Casimir bounds for spins 3/2 on a triangle between two hexagons

All 15 sites have spin s = 3/2. H = Σ J Sᵢ·Sⱼ over 24 bonds:
J = 4 on 2–13, 4–14, 6–15, 8–13, 10–14, 12–15
J = 3 on 1–3, 1–5, 3–5, 7–9, 7–11, 9–11
J = 2 on 1–6, 2–3, 4–5, 7–12, 8–9, 10–11
J = −1 on 1–2, 3–4, 5–6, 7–8, 9–10, 11–12
Bound E₀, the lowest of its 1.1×10⁹ energies, by splitting H into solvable pieces.

Bounds are rounded outwards (lower ones down, upper ones up). Gaps, the slack and its shares come from the printed numbers.

If H is a sum of pieces, E₀ is at least the sum of their lowest eigenvalues. S(A) sums the spins on the sites A, so S(A)² = Σ s(s+1) + 2Σ Sᵢ·Sⱼ. Two such spins of sizes a and b, coupled to c (written a ⊗ b → c), have S(A)·S(B) = [c(c+1) − a(a+1) − b(b+1)]/2. Images are under the 6 symmetries generated by (1 3 5)(2 4 6)(7 9 11)(8 10 12)(13 14 15) and (1 7)(2 8)(3 9)(4 10)(5 11)(6 12).

Minimizing each bond, E₀ ≥ −6×(3/2)×(3/2) − 6×3×(3/2)×(3/2 + 1) − 6×2×(3/2)×(3/2 + 1) − 6×4×(3/2)×(3/2 + 1) = −216. That would need S₁·S(3,5,6) = −3×3.75 = −11.25, below its minimum −8.25.

A star is a site with some of its neighbours. A linear program shares the couplings among stars:
  1.5 S₁·S(3,5,6) ≥ −1.5×(3/2)×(9/2 + 1) = −12.375 [6 images]
  0.5 S₂·S(3,13) ≥ −0.5×(3/2)×(3 + 1) = −3; likewise S₄·S(5,14), S₆·S(1,15), S₈·S(9,13), S₁₀·S(11,14) and S₁₂·S(7,15)
  3.5 S₁₃·S(2,8) ≥ −3.5×(3/2)×(3 + 1) = −21; likewise S₁₄·S(4,10) and S₁₅·S(6,12)
  −S₁·S₂ ≥ −(3/2)×(3/2) = −2.25; likewise S₃·S₄, S₅·S₆, S₇·S₈, S₉·S₁₀ and S₁₁·S₁₂
Pairs in several pieces get their full J: 2×1.5 = 3 on 1–3; 1.5 + 0.5 = 2 on 1–6; 3.5 + 0.5 = 4 on 2–13 (and pairs equivalent by symmetry). So E₀ ≥ −6×12.375 − 6×3 − 3×21 − 6×2.25 = −168.75. No weights do better: ⟨Sᵢ·Sⱼ⟩ = 2.25 on 1–2, 3–4, 5–6, 7–8, 9–10, 11–12; −2.625 on 1–3, 1–5, 3–5, 7–9, 7–11, 9–11; −3 on 1–6, 2–3, 2–13, 4–5, 4–14, 6–15, 7–12, 8–9, 8–13, 10–11, 10–14, 12–15 obeys all such inequalities at this energy. But it makes S(1,3,5)² = 11.25 + 2×(−3×2.625) = −4.5, below its minimum 0.75.

Adding triangles:
  1.5 S(1,3,5)² ≥ 1.5×(1/2)×(3/2) = 1.125; likewise S(7,9,11)²
  2 S₂·S(3,13) ≥ −2×(3/2)×(3 + 1) = −12; likewise S₄·S(5,14), S₆·S(1,15), S₈·S(9,13), S₁₀·S(11,14) and S₁₂·S(7,15)
  2 S₁₃·S(2,8) ≥ −2×(3/2)×(3 + 1) = −12; likewise S₁₄·S(4,10) and S₁₅·S(6,12)
  −S₁·S₂ ≥ −(3/2)×(3/2) = −2.25; likewise S₃·S₄, S₅·S₆, S₇·S₈, S₉·S₁₀ and S₁₁·S₁₂
Pairs in several pieces get their full J: 2×2 = 4 on 2–13 (and pairs equivalent by symmetry). Subtract the squares' s(s+1) terms, 9×3.75 = 33.75. So E₀ ≥ 2×1.125 − 6×12 − 3×12 − 6×2.25 − 33.75 = −153. Bicliques such as S(1,3)·S(2,5) gain nothing.

S(A)², S(B)² and S(A)·S(B) commute, so mixed pieces are solvable too, bonded or not:
  (109/100) S₁·S(3,5,6) + (47/200) S(3,5,6)² is least at 3/2 ⊗ 5/2 → 1: (109/100)×(−21/4) + (47/200)×(35/4) = −2933/800 [6 images]
  −(47/100) S₂·S(1,5) + (7/40) S(1,5)² is least at 3/2 ⊗ 2 → 7/2: −(47/100)×3 + (7/40)×6 = −9/25 [6 images]
  (91/100) S₂·S(3,13) ≥ −(91/100)×(3/2)×(3 + 1) = −273/50; likewise S₄·S(5,14), S₆·S(1,15), S₈·S(9,13), S₁₀·S(11,14) and S₁₂·S(7,15)
  (309/100) S₁₃·S(2,8) ≥ −(309/100)×(3/2)×(3 + 1) = −927/50; likewise S₁₄·S(4,10) and S₁₅·S(6,12)
  −S₁·S₂ ≥ −(3/2)×(3/2) = −9/4; likewise S₃·S₄, S₅·S₆, S₇·S₈, S₉·S₁₀ and S₁₁·S₁₂
Pairs in several pieces get their full J: 47/100 − 47/100 − 1 = −1 on 1–2; 2×109/100 + 47/100 + 7/20 = 3 on 1–3; 47/100 − 47/100 = 0 on 1–4; 109/100 + 91/100 = 2 on 1–6; 309/100 + 91/100 = 4 on 2–13 (and pairs equivalent by symmetry). Subtract the squares' s(s+1) terms, (633/100)×(15/4) = 1899/80. So E₀ ≥ −6×2933/800 − 6×9/25 − 6×273/50 − 3×927/50 − 6×9/4 − 1899/80 = −5991/40.

Any state's mean energy bounds E₀ from above. A collinear state with 3, 4, 6, 9, 10, 12, 13 down frustrates 1–5, 5–6, 7–11, 11–12 and gives −6×9 − 4×6.75 − 6×4.5 − 4×2.25 + 2×2.25 + 2×6.75 = −99. In a coupled state Sᵢ acts as gᵢS(A) (projection theorem), with g = 1 at first. Joining A to B adds the energy K times the product S(A)·S(B), where K = Σ J gᵢgⱼ over the bonds between them:
  Align S(1,7) to 3: g = 1/2.
  Align S(2,8) to 3: g = 1/2.
  Align S(3,9) to 3: g = 1/2.
  Align S(4,10) to 3: g = 1/2.
  Align S(5,11) to 3: g = 1/2.
  Align S(6,12) to 3: g = 1/2.
  S(2,8) with S₁₃, 3 ⊗ 3/2 → 3/2: product (3.75 − 12 − 3.75)/2 = −6, K = 2×4×(1/2) = 4, energy −24; g scales by (12 − 6)/3.75 = 8/5 and −3/5.
  S(6,12) with S₁₅, 3 ⊗ 3/2 → 3/2: product (3.75 − 12 − 3.75)/2 = −6, K = 2×4×(1/2) = 4, energy −24; g scales by (12 − 6)/3.75 = 8/5 and −3/5.
  S(1,7) with S(6,12,15), 3 ⊗ 3/2 → 3/2: product (3.75 − 12 − 3.75)/2 = −6, K = 2×2×(1/2)×(4/5) = 1.6, energy −9.6; g scales by (12 − 6)/3.75 = 8/5 and −3/5.
  S(1,6,7,12,15) with S(5,11), 3/2 ⊗ 3 → 5/2: product (8.75 − 3.75 − 12)/2 = −3.5, K = 2×3×(1/2)×(4/5) − 2×1×(−12/25)×(1/2) = 2.88, energy −10.08; g scales by (3.75 − 3.5)/8.75 = 1/35 and 34/35.
  S(1,5,6,7,11,12,15) with S(2,8,13), 5/2 ⊗ 3/2 → 4: product (20 − 8.75 − 3.75)/2 = 3.75, K = −2×1×(4/175)×(4/5) = −32/875, energy −24/175; g scales by (8.75 + 3.75)/20 = 5/8 and 3/8.
  S(4,10) with S₁₄, 3 ⊗ 3/2 → 3/2: product (3.75 − 12 − 3.75)/2 = −6, K = 2×4×(1/2) = 4, energy −24; g scales by (12 − 6)/3.75 = 8/5 and −3/5.
  S(3,9) with S(4,10,14), 3 ⊗ 3/2 → 9/2: product (24.75 − 12 − 3.75)/2 = 4.5, K = −2×1×(1/2)×(4/5) = −0.8, energy −3.6; g scales by (12 + 4.5)/24.75 = 2/3 and 1/3.
  S(1,2,5,6,7,8,11,12,13,15) with S(3,4,9,10,14), 4 ⊗ 9/2 → 1/2: product (0.75 − 20 − 24.75)/2 = −22, K = 2×3×(1/70)×(1/3) + 2×2×(3/10)×(1/3) + 2×3×(17/56)×(1/3) + 2×2×(4/15)×(17/56) = 571/420, energy −6281/210.
So E₀ ≤ −3×24 − 9.6 − 10.08 − 24/175 − 3.6 − 6281/210 < −125.32, with S = 1/2.

method | certified E₀ | relative gap to −136.01
24 bonds | ≥ −216.00 | 59%
+ 93 stars | ≥ −168.75 | 24%
+ 8 triangles | ≥ −153.00 | 12%
+ 6 bicliques | ≥ −153.00 | 12%
27 pieces as above | ≥ −149.78 | 10%
best mixed pieces found on pairs, ≤ 6 connected sites, stars or bicliques (0.1 s) | ≥ −149.73 | 10%
SDP, ⟨O†O⟩ ≥ 0 for O linear in the spins (19 moments, <0.1 s) | ≥ −183.28 | 35%
SDP, O quadratic (962 moments, 4 s) | ≥ −138.93 | 2.1%
collinear | ≤ −99.00 | 27%
coupled | ≤ −125.32 | 7.9%
matrix-product state (80 multiplets kept, S = 1/2, 4 s) | ≤ −136.01 | 0

Uncertified ⟨Sᵢ·Sⱼ⟩, averaged over images, in the matrix-product state (coupled state in brackets): 1.44 (0.90) on 1–2, −1.52 (−1.24) on 1–3, −2.52 (−2.13) on 1–6, −2.91 (−3.00) on 2–13. The last split's slack, −136.01 + 149.775 = 13.765, divides among its pieces by how far their means in that state (from unrounded correlations) exceed their minima:
piece | mean | minimum | share with images
−S₁·S₂ | −1.44 | −2.25 | 35%
0.91 S₂·S(3,13) | −4.94 | −5.46 | 23%
1.09 S₁·S(3,5,6) + 0.235 S(3,5,6)² | −3.23 | −2933/800 | 19%
3.09 S₁₃·S(2,8) | −17.98 | −18.54 | 12%
−0.47 S₂·S(1,5) + 0.175 S(1,5)² | −0.12 | −0.36 | 10%
Rounding makes the shares total 99%.